Density-matrix bounds for doublet TiH as its bond stretches, (5e, 7o)

The bond length is set to r = 1.5, 1.71, 2.1, 2.5, 2.9, 3.4 and 4.3 Å. At each point H is the Coulomb Hamiltonian of 5 electrons in the 7 natural orbitals of a ²A₂ CASSCF/cc-pVDZ solution, with 9 inner orbitals (5 a₁, 2 b₁, 2 b₂) kept full. This finite model is defined by its integrals in double precision, and its lower bounds say nothing about the continuum.

Orbitals at 1.71 Å (C2v labels; main atomic weights; outer means beyond the valence shells):
1 (a₁): σ; H 1s 67%, Ti 4s 23%
2 (a₁): σ on Ti; Ti 4s 52%, Ti 3d 42%
3 (a₂): Ti 3dδ
4 (a₁): σ*; Ti 3d 46%, H 1s 22%, non-valence 13%
5 (b₁), 6 (b₂): outer Ti pπ
7 (a₁): outer σ

E(r) is H's lowest doublet eigenvalue, in millihartree (mEh) from −848.905 hartree. The correlation energy will mean its depth below Φ, the high-spin determinant of these orbitals with most weight in that state. How do the lower bounds hold up along this path, and what do they prove about its shape?

Energy bounds are rounded outwards (lower ones down, upper ones up). The gaps and percentages that follow come from the printed numbers.

⟨H⟩ is linear in the one- and two-electron density matrices (the moments), so its minimum under conditions that every state obeys is a lower bound, here certified in interval arithmetic. The minimizing moments are called the optimum. With annihilators a, occupations n = a†a and their total N, ⟨B†B⟩ ≥ 0 for any linear combination B of monomials aa (D), a†a† (Q) or a†a (G). For aaa (T1) or a†aa (T2), the three-electron terms cancel in ⟨B†B + BB†⟩ ≥ 0. With S_z = S = 1/2, the sum rules are ⟨X(N↑ − 3)⟩ = ⟨X(N↓ − 2)⟩ = ⟨XS₊⟩ = 0 for X = 1 or a†a.

Full CI gives the trial state Ψ (²A₂), which is numerically exact, so the gaps below are the lower bounds' own slack.
r | natural occupations | weight of Φ | correlation energy | E ≤
1.5 Å | 1.95 1.74 0.99 0.19 0.05 0.05 0.02 | 0.82 | 66.1 | −56.926
1.71 Å | 1.95 1.65 0.99 0.29 0.04 0.04 0.03 | 0.76 | 73.9 | −74.279
2.1 Å | 1.93 1.47 0.99 0.49 0.04 0.03 0.03 | 0.63 | 92.7 | −68.921
2.5 Å | 1.89 1.34 0.99 0.64 0.07 0.04 0.04 | 0.53 | 120 | −49.997
2.9 Å | 1.85 1.21 0.99 0.77 0.08 0.05 0.05 | 0.45 | 176 | −35.925
3.4 Å | 1.84 1.09 1.00 0.90 0.06 0.06 0.06 | 0.39 | 250 | −31.284
4.3 Å | 1.84 1.02 1.00 0.97 0.06 0.06 0.06 | 0.35 | 293 | −31.722
At 2.5 Å, 2.9 Å, 3.4 Å and 4.3 Å, Φ is a poor reference. It may lie well above the Hartree–Fock determinant, which would make the relative gaps there look smaller.

Lower bounds, with each gap as a share of the correlation energy:
r | DQ | DQG | DQG+T1 | DQG+T1+T2
1.5 Å | −154.0 (147%) | −60.91 (6.0%) | −59.14 (3.3%) | −57.030 (0.16%)
1.71 Å | −187.2 (153%) | −78.60 (5.8%) | −76.75 (3.3%) | −74.404 (0.17%)
2.1 Å | −231.9 (176%) | −73.82 (5.3%) | −71.79 (3.1%) | −69.072 (0.16%)
2.5 Å | −287 (198%) | −55.85 (4.9%) | −53.43 (2.9%) | −50.189 (0.16%)
2.9 Å | −331 (168%) | −41.61 (3.2%) | −39.29 (1.9%) | −36.111 (0.11%)
3.4 Å | −349 (127%) | −35.56 (1.7%) | −33.78 (1.0%) | −31.386 (0.041%)
4.3 Å | −359 (112%) | −34.60 (0.98%) | −33.433 (0.58%) | −31.740 (0.0061%)
mean seconds | 0.1 | 0.2 | 0.4 | 2.8

Next is the DQG optimum, uncertified. An eigenvalue is the least value of a condition's mean square over B with coefficients of norm 1 (– if above −10⁻⁵).
r | DQG gap | largest difference from Ψ's occupations | T1 eigenvalue | T2 eigenvalue | gap closed by T1
1.5 Å | 3.984 | 0.012 | −0.013 | −0.017 | 44%
1.71 Å | 4.321 | 0.011 | −0.013 | −0.017 | 43%
2.1 Å | 4.899 | 0.013 | −0.011 | −0.019 | 41%
2.5 Å | 5.853 | 0.017 | −0.014 | −0.027 | 41%
2.9 Å | 5.685 | 0.021 | −0.017 | −0.044 | 41%
3.4 Å | 4.276 | 0.025 | −0.018 | −0.060 | 42%
4.3 Å | 2.878 | 0.019 | −0.018 | −0.059 | 41%

At 1.71 Å, Ψ has the leading weights |2210000⟩ 0.760, |2012000⟩ 0.094, |2111000⟩ 0.077 (digits are occupations of that point's natural orbitals, in order). The DQG optimum violates T2, for example on orbitals 1 [σ] and 5, 6 [outer Ti pπ]. Take B₁ = a†₆↓a₆↑a₁↓ and B₂ = a†₅↓a₅↑a₁↓ (braces are anticommutators).
rounded mean of | Ψ | DQG
{B₁†, B₁} = n₁↓n₆↑(1−n₆↓) + (1−n₁↓)(1−n₆↑)n₆↓ = n₆↓ + n₁↓n₆↑ − n₁↓n₆↓ − n₆↑n₆↓ | 0.0033 | 0.0012
{B₂†, B₂} = n₁↓n₅↑(1−n₅↓) + (1−n₁↓)(1−n₅↑)n₅↓ | 0.0033 | 0.0012
{B₁†, B₂} = [n₁↓ + (1−n₁↓)]a†₅↓a†₆↑a₆↓a₅↑ = a†₅↓a†₆↑a₆↓a₅↑ | −0.0033 | −0.0048
In the last column the cross term's size exceeds the Cauchy–Schwarz limit √(0.0012×0.0012) = 0.0012. For B = B₁ + B₂, ⟨B†B + BB†⟩ = 0.0012 + 0.0012 − 2×0.0048 = −0.0072, against 0.0000 in Ψ. Alone, this 2×2 block gives E ≥ −78.41, closing 4.4% of the gap.

That optimum also violates T1, for example on orbitals 3 [Ti 3dδ], 4 [σ*] and 5, 6 [outer Ti pπ]. Take B₁ = a₆↑a₅↓a₃↑, B₂ = a₆↓a₅↑a₃↑ and B₃ = a₄↑a₃↓a₃↑.
rounded mean of | Ψ | DQG
{B₁†, B₁} = n₃↑n₅↓n₆↑ + (1−n₃↑)(1−n₅↓)(1−n₆↑) = 1 − n₃↑ − n₅↓ − n₆↑ + n₃↑n₅↓ + n₃↑n₆↑ + n₅↓n₆↑ | 0.0570 | 0.0587
{B₂†, B₂} = n₃↑n₅↑n₆↓ + (1−n₃↑)(1−n₅↑)(1−n₆↓) | 0.0570 | 0.0587
{B₃†, B₃} = n₃↑n₃↓n₄↑ + (1−n₃↑)(1−n₃↓)(1−n₄↑) | 0.0050 | 0.0020
{B₁†, B₂} = [n₃↑ + (1−n₃↑)]a†₅↓a†₆↑a₆↓a₅↑ = a†₅↓a†₆↑a₆↓a₅↑ | −0.0033 | −0.0048
{B₁†, B₃} = [n₃↑ + (1−n₃↑)]a†₅↓a†₆↑a₄↑a₃↓ = a†₅↓a†₆↑a₄↑a₃↓ | −0.0104 | −0.0130
{B₂†, B₃} = [n₃↑ + (1−n₃↑)]a†₅↑a†₆↓a₄↑a₃↓ = a†₅↑a†₆↓a₄↑a₃↓ | 0.0104 | 0.0130
For B = B₁ − B₂ + 4B₃, the last column gives ⟨B†B + BB†⟩ = 0.0587 + 0.0587 + 16×0.0020 + 2×0.0048 − 8×0.0130 − 8×0.0130 = −0.0490, against 0.0342 in Ψ. Alone, this 3×3 block gives E ≥ −78.56, closing 0.9% of the gap.

At 2.5 Å, where the DQG gap is largest in mEh, Ψ has the leading weights |2210000⟩ 0.534, |2012000⟩ 0.195, |2111000⟩ 0.178. The DQG optimum violates T1, for example on orbitals 3 [Ti 3dδ], 4 [σ*] and 5 [outer Ti pσ]. Take B₁ = a₅↓a₃↓a₃↑ and B₂ = a₄↓a₃↓a₃↑.
rounded mean of | Ψ | DQG
{B₁†, B₁} = n₃↑n₃↓n₅↓ + (1−n₃↑)(1−n₃↓)(1−n₅↓) = 1 − n₃↑ − n₃↓ − n₅↓ + n₃↑n₃↓ + n₃↑n₅↓ + n₃↓n₅↓ | 0.0058 | 0.0067
{B₂†, B₂} = n₃↑n₃↓n₄↓ + (1−n₃↑)(1−n₃↓)(1−n₄↓) | 0.0055 | 0.0003
{B₁†, B₂} = [n₃↑n₃↓ − (1−n₃↑)(1−n₃↓)]a†₅↓a₄↓ = −(1 − n₃↑ − n₃↓)a†₅↓a₄↓ | −0.0001 | −0.0061
In the last column the cross term's size exceeds the Cauchy–Schwarz limit √(0.0067×0.0003) = 0.0014. For B = B₁ + B₂, ⟨B†B + BB†⟩ = 0.0067 + 0.0003 − 2×0.0061 = −0.0052, against 0.0111 in Ψ. Alone, this 2×2 block gives E ≥ −55.83, closing 0.3% of the gap.

That optimum also violates T2, for example on orbitals 1 [σ] and 3 [Ti 3dδ]. For B = a†₁↓a₃↓a₃↑, {B†, B} = (1−n₁↓)n₃↑n₃↓ + n₁↓(1−n₃↑)(1−n₃↓) = n₁↓ − n₁↓n₃↑ − n₁↓n₃↓ + n₃↑n₃↓ has the mean 0.004 in Ψ, but −0.004 in that optimum. Alone, this inequality gives E ≥ −55.83, closing 0.3% of the gap.

At 4.3 Å, Ψ has the leading weights |2210000⟩ 0.351, |2012000⟩ 0.330, |2111000⟩ 0.234. The DQG optimum violates T2, for example on orbitals 1 [Ti 4sσ], 2 [σ] and 4 [σ*]. Take B₁ = n₁↑a₂↓, B₂ = n₁↓a₂↓ and B₃ = a†₁↑a₄↑a₁↓.
rounded mean of | Ψ | DQG
{B₁†, B₁} = n₁↑n₂↓ + n₁↑(1−n₂↓) = n₁↑ | 0.922 | 0.916
{B₂†, B₂} = n₁↓n₂↓ + n₁↓(1−n₂↓) | 0.917 | 0.903
{B₃†, B₃} = (1−n₁↑)n₁↓n₄↑ + n₁↑(1−n₁↓)(1−n₄↑) | 0.006 | 0.014
{B₁†, B₂} = n₁↑n₁↓n₂↓ + n₁↑n₁↓(1−n₂↓) = n₁↑n₁↓ | 0.915 | 0.900
{B₁†, B₃} = −a†₁↑a†₂↓a₁↑a†₁↑a₄↑a₁↓ = −a†₁↑a†₂↓a₄↑a₁↓ | −0.002 | −0.035
{B₂†, B₃} = −a†₁↑a₄↑a₁↓a†₁↓a†₂↓a₁↓ = a†₁↑a†₂↓a₄↑a₁↓ | 0.002 | 0.035
For B = B₁ − B₂ + B₃, the last column gives ⟨B†B + BB†⟩ = 0.916 + 0.903 + 0.014 − 2×0.900 − 2×0.035 − 2×0.035 = −0.107, against 0.007 in Ψ. Alone, this 3×3 block, the better of two tried, gives E ≥ −34.36, closing 8.3% of the gap.

One point's lower bound and another's upper bound enclose E(4.3 Å) − E(1.71 Å), which the trial energies put at 42.557.
conditions | at least | at most | width over that
DQG | −34.60 − (−74.279) = 39.679 | −31.722 − (−78.60) = 46.878 | 17%
DQG+T1 | −33.433 − (−74.279) = 40.846 | −31.722 − (−76.75) = 45.028 | 9.8%
DQG+T1+T2 | −31.740 − (−74.279) = 42.539 | −31.722 − (−74.404) = 42.682 | 0.34%
DQG proves that 1.71 Å is the lowest of these points in this orbital space, whereas DQ cannot rule out 1.5 Å, 2.1 Å, 2.5 Å, 2.9 Å, 3.4 Å or 4.3 Å.